Sturmian bounds for H₇⁶⁺ as a piece of the diamond lattice

Nuclei 1–7, each of charge 1, are fixed at (0,2,4), (1,1,3), (2,0,0), (2,2,2), (3,1,1), (3,3,3) and (4,4,2), in units of 1.5/√3. An electron in ℝ³, at distances r₁, …, r₇ from them, has H = −½Δ − 1/r₁ − … − 1/r₇ in atomic units. We enclose its ground energy E.

Bounds are rounded outwards (lower ones down, upper ones up), and the ratios Mv/v up for E's lower bound and down for its upper one. Gaps and percentages of −E come from the printed bounds.

The point group C₃ makes the sites within {1,3,7} and {2,5,6} equivalent. The table gives the distances Rᵢⱼ, the potential of the other charges Zⱼ, and ⟨H⟩ (rounded up) in each nucleus's own 1s orbital. Distances, overlaps and matrices are shown rounded, but used unrounded.
site | to 1 | to 2 | to 3 | to 4 | to 5 | to 6 | to 7 | Σ Zⱼ/Rᵢⱼ | 1s energy
1 | 0 | 1.5 | 4.24 | 2.45 | 3.77 | 2.87 | 4.24 | 2.16 | −2.56
2 | 1.5 | 0 | 2.87 | 1.5 | 2.45 | 2.45 | 3.77 | 2.76 | −3.07
4 | 2.45 | 1.5 | 2.45 | 0 | 1.5 | 1.5 | 2.45 | 3.22 | −3.44
Site 4 gives E ≤ −3.44, and merging all 7 units of charge gives E ≥ −24.5.

In the inner product of −½Δ + k²/2, k/rᵢ = Σₙ Pᵢₙ/n, where Pᵢₙ projects on the n² Sturmians of shell n about site i (hydrogen orbitals, all with exponent k). So H ≥ −k²/2 exactly when K = Σ ZᵢPᵢₙ/n is at most k (Birman–Schwinger). Past shell N, replacing 1/n by 1/(N+1) raises K and gives a lower bound on E, while replacing it by 0 gives an upper bound. As Σₙ Pᵢₙ = 1, either leaves a finite matrix.

For N = 1, K ≤ 3.5 + ½Σ ZᵢPᵢ₁, and that sum's nonzero eigenvalues are those of Mᵢⱼ = S(Rᵢⱼ)Zⱼ, with the overlap S(R) = (1+kR)e^(−kR). For a positive v, the top one lies between the least and greatest (Mv)ᵢ/vᵢ (Collatz–Wielandt). At k = 4.1, S(1.5) = 0.015 and the rest are under 0.0005. Here are M, with its columns summed over equivalent sites, and a v:
M | 1,3,7 | 2,5,6 | 4 | v | Mv/v
1 | 1.000 | 0.015 | <0.001 | 1 | 1.016
2 | 0.015 | 1.001 | 0.015 | 1 | 1.032
4 | 0.001 | 0.046 | 1 | 1 | 1.048
So K ≤ 3.5 + 1.048/2 ≤ 4.1, and E ≥ −8.405.
For the upper bound, K ≥ Σ ZᵢPᵢ₁. At k = 1.7, S(1.5) = 0.277, S(2.45) = 0.080, S(2.87) = 0.045, S(3.77) = 0.012 and S(4.24) = 0.0061. Here are M, with its columns summed over equivalent sites, and a v:
M | 1,3,7 | 2,5,6 | 4 | v | Mv/v
1 | 1.012 | 0.334 | 0.080 | 4 | 1.776
2 | 0.334 | 1.161 | 0.277 | 7 | 1.707
4 | 0.241 | 0.832 | 1 | 9 | 1.753
So K reaches 1.707 ≥ 1.7, and E ≤ −1.445.

More shells, with k tuned, give these bounds in interval arithmetic. Only functions invariant under C₃ are needed, as the ground state is positive.
N | functions | tail 7/(N+1) | lower | upper | gap/(−E) | time
1 | 3 | 7/2 | −8.08 | −1.47 | 179% | 10 ms
2 | 13 | 7/3 | −4.85 | −2.21 | 71% | 10 ms
3 | 34 | 7/4 | −4.01 | −2.85 | 31% | 10 ms
4 | 72 | 7/5 | −3.80 | −3.31 | 13% | 20 ms
6 | 215 | 1 | −3.723 | −3.658 | 1.8% | 50 ms
8 | 480 | 7/9 | −3.712 | −3.689 | 0.62% | 0.2 s
12 | 1522 | 7/13 | −3.7063 | −3.6998 | 0.18% | 3.6 s
13 | 1917 | 1/2 | −3.7058 | −3.7006 | 0.14% | 6.6 s
From N = 8 to 13 the gap falls like N^−3.1. The upper bound passes site 4's −3.44 by N = 6. An uncertified Ritz calculation in 337 Gaussians gives −3.7039.

A cut only misprices the weight beyond it. Here, uncertified, are the N = 13 trial state's weights ⟨Pᵢₙ⟩ in percent, the Gaussians' ⟨1/rᵢ⟩ = −∂E/∂Zᵢ, and the same derivative of the N = 2 lower bound.
site | n=1 | 2 | 3 | 4 | 5 | 6 | n>6 | ⟨1/rᵢ⟩ | at N=2
1 | 1.2 | 5.5 | 17.0 | 29.1 | 27.1 | 12.9 | 7.2 | 0.421 | 0.969
2 | 12.2 | 24.3 | 32.7 | 22.4 | 5.4 | 1.1 | 1.9 | 0.705 | 1.23
4 | 45.5 | 37.3 | 12.7 | 3.2 | 0.6 | 0.2 | 0.5 | 1.16 | 1.70
So ⟨−½Δ⟩ ≈ −3.704 + 3×0.421 + 3×0.705 + 1.16 ≈ 0.83. Cutting only some sites from 8 shells to 2 drops the lower bound from −3.712 to −4.325 for {1,3,7} (17% of −E), −3.923 for {2,5,6} (5.7%) and −3.723 for {4} (0.30%).

Changing the charge of {4}, at N = 8:
charge | E
0.25 | [−2.982, −2.960]
0.5 | [−3.198, −3.178]
0.75 | [−3.439, −3.419]
1 | [−3.712, −3.689]
1.25 | [−4.025, −3.994]
1.5 | [−4.388, −4.339]
E is concave in it, with slope −⟨1/r₄⟩. So the chords from 1 to 0.75 and 1.25 prove 1.0 ≤ ⟨1/r₄⟩ ≤ 1.35.